Free energy of the three-state Potts antiferromagnet on a three-dimensional net with coordination 2, 3, 4 and 7

The infinite net has sites A, B, C and D in each cell (x,y,z). The bonds are A–A(1,0,0), A–A(0,1,0), A–B, A–B(1,−1,0), A–D(1,0,−1), B–C, C–D, D–D(1,0,0) and their translates, where a bare letter means cell 0. Each site has one of the colours a, b, c, and δᵢⱼ is 1 for equal colours and 0 otherwise. The Boltzmann weight has a factor (1/2)^δᵢⱼ for each bond. Z sums these weights on a box of N sites with free boundaries. Bound p = lim (ln Z)/N, which is −βf per site.

Bounds are rounded outwards (lower ones down, upper ones up), and the gaps between them come from the printed numbers.

Label sublattices by x + y + z mod 2, and give the states a, b, c independent probabilities (5/32, 1/8, 23/32) on A₀; (4/9, 1/2, 1/18) on A₁; (5/12, 5/12, 1/6) on B₀; (7/27, 7/27, 13/27) on B₁; (3/10, 3/10, 2/5) on C₀; (4/11, 4/11, 3/11) on C₁; (7/17, 7/17, 3/17) on D₀; (1/4, 1/4, 1/2) on D₁. By Gibbs–Bogoliubov, p is at least any state's entropy plus its mean log weight, here 0.99881 + 0.50898 ln(1/2), so p ≥ 0.6460.

Order the sites by z, then y, then x, then letter, and write the weight as a product of one factor W per site, which depends on that site and on a few earlier ones, its shield. Summing over the last site turns its W into a number R(shield), and so on backwards, so each site multiplies Z by between min R and max R. Moving a positive factor from some sites in one W to their translates in another leaves p unchanged, and can make R more even. Each site is numbered 0, and its shield 1, 2, … is the first k of its list, but always includes those before the semicolon, with which it interacts.
A: A(−1,0,0), B(1,−1,0), A(0,−1,0), D(1,0,−1); D(1,1,−1), A(1,−1,0), B(2,−1,0), D(2,0,−1)
B: A; A(−1,0,0), D(0,1,−1), D(0,2,−1), D(1,1,−1), A(−2,0,0), B(−1,0,0), D(−1,1,−1)
C: B; D(−1,0,0), D(0,−1,0), D(1,−1,0), D(−1,−1,0), D(2,−1,0), D(0,−2,0), D(−2,0,0)
D: C, D(−1,0,0); D(0,−1,0), D(1,−1,0), D(−1,−1,0), D(2,−1,0), D(0,−2,0), D(−2,0,0)
Shield states are listed up to permuting the colours.

With nothing moved, only the sites that interact with site 0 matter.
A: W = (1/2)^(δ₀₁ + δ₀₂ + δ₀₃ + δ₀₄), so R(aaaa) = 1/16 + 2 = 33/16, R(aaab) = R(aaba) = R(abaa) = R(abbb) = 1/8 + 1/2 + 1 = 13/8, R(aabb) = R(abab) = R(abba) = 2×1/4 + 1 = 3/2, and otherwise R = 5/4.
B: W = (1/2)^δ₀₁, and R = 1/2 + 2 = 5/2 always.
C: W = (1/2)^δ₀₁, and R = 1/2 + 2 = 5/2 always.
D: W = (1/2)^(δ₀₁ + δ₀₂), so R(aa) = 1/4 + 2 = 9/4, R(ab) = 2×1/2 + 1 = 2.
Hence 5/4 × 5/2 × 5/2 × 2 ≤ e^(4p) ≤ 33/16 × 5/2 × 5/2 × 9/4, and 0.687 ≤ p ≤ 0.842.

At k = 2, move factors from 1,2 of D to 0,2 of C.
A: W = (1/2)^(δ₀₁ + δ₀₂ + δ₀₃ + δ₀₄), so R(aaaa) = 1/16 + 2 = 33/16, R(aaab) = R(aaba) = R(abaa) = R(abbb) = 1/8 + 1/2 + 1 = 13/8, R(aabb) = R(abab) = R(abba) = 2×1/4 + 1 = 3/2, and otherwise R = 5/4.
B: W = (1/2)^δ₀₁, and R = 1/2 + 2 = 5/2 always.
C: W = (1/2)^δ₀₁ · (8/7)^δ₀₂, so R(aa) = 4/7 + 2 = 18/7, R(ab) = 1/2 + 8/7 + 1 = 37/14.
D: W = (1/2)^(δ₀₁ + δ₀₂) · (7/8)^δ₁₂, so R(aa) = 7/32 + 2×7/8 = 63/32, R(ab) = 2×1/2 + 1 = 2.
Hence 5/4 × 5/2 × 18/7 × 63/32 ≤ e^(4p) ≤ 33/16 × 5/2 × 37/14 × 2, and 0.690 ≤ p ≤ 0.827.

At k = 5, move factors from 3,4 of A to 0,5 of A; 2,3 of A to 0,2 of B; 2,4 of A to 0,3 of B and 1,2 of D to 0,2 of C.
A: W = (1/2)^(δ₀₁ + δ₀₂ + δ₀₃ + δ₀₄) · (9/8)^(δ₀₅ − δ₂₃ − δ₂₄ − δ₃₄). The 41 sums run from R(abbcb) = 2×4/9 + 1/4 = 41/36 to R(aaabc) = 1/9 + 4/9 + 1 = 14/9.
B: W = (1/2)^δ₀₁ · (9/8)^(δ₀₂ + δ₀₃). The 41 sums run from R(aaaaa) = 81/128 + 2 = 337/128 to R(abbaa) = 1/2 + 81/64 + 1 = 177/64.
C: W = (1/2)^δ₀₁ · (9/8)^δ₀₂, so R(aaaaa) = R(aaaab) = R(aaaba) = R(aaabb) = R(aaabc) = R(aabaa) = R(aabab) = R(aabac) = R(aabba) = R(aabbb) = R(aabbc) = R(aabca) = R(aabcb) = R(aabcc) = 9/16 + 2 = 41/16, and otherwise R = 21/8.
D: W = (1/2)^(δ₀₁ + δ₀₂) · (8/9)^δ₁₂, and R = 2/9 + 2×8/9 = 2 always.
Hence 41/36 × 337/128 × 41/16 × 2 ≤ e^(4p) ≤ 14/9 × 177/64 × 21/8 × 2, and 0.683 ≤ p ≤ 0.780.

Next, arbitrary moved factors are optimized for each side separately, the lower one by a local search. The upper bound is then the Markov entropy decomposition, which replaces the entropy per site by that of a site given its shield. Gaps are relative to Δ = p − 0.6365, the gain over uniformly random states, which is 0.0995 at the midpoint of the best bounds.
k | shield states | p ≥ | p ≤ | gap/Δ | time
1 | 18 | 0.687 | 0.842 | 156% | 0.09 s
2 | 20 | 0.693 | 0.790 | 97% | 0.1 s
3 | 29 | 0.693 | 0.790 | 97% | 0.1 s
4 | 56 | 0.693 | 0.790 | 97% | 0.1 s
5 | 164 | 0.696 | 0.770 | 74% | 0.2 s
6 | 488 | 0.698 | 0.767 | 69% | 0.3 s
7 | 1,460 | 0.707 | 0.766 | 59% | 1 s
8 | 4,376 | 0.717 | 0.755 | 38% | 10 s

The Bethe approximation, 0.7340, is not excluded by the bounds. At k = 6, the upper bound is 0.842 with nothing moved, no better with one-site factors, 0.771 with pairs and 0.767 with triples, as with all factors.

The local distribution that attains the k = 8 upper bound has, uncertified, ⟨δᵢⱼ⟩ = 0.161, against 0.254 in the product state. With the weight (1/2)^(δᵢⱼ) changed to w^(δᵢⱼ), the bounds on p are these.
w | product state ≥ | k = 6 ≥ | k = 6 ≤
1/5 | 0.425 | 0.314 | 0.603
1/3 | 0.504 | 0.507 | 0.670
2/5 | 0.555 | 0.589 | 0.707
1/2 | 0.646 | 0.698 | 0.767
3/5 | 0.758 | 0.793 | 0.831
2/3 | 0.828 | 0.851 | 0.875
4/5 | 0.949 | 0.9573 | 0.9638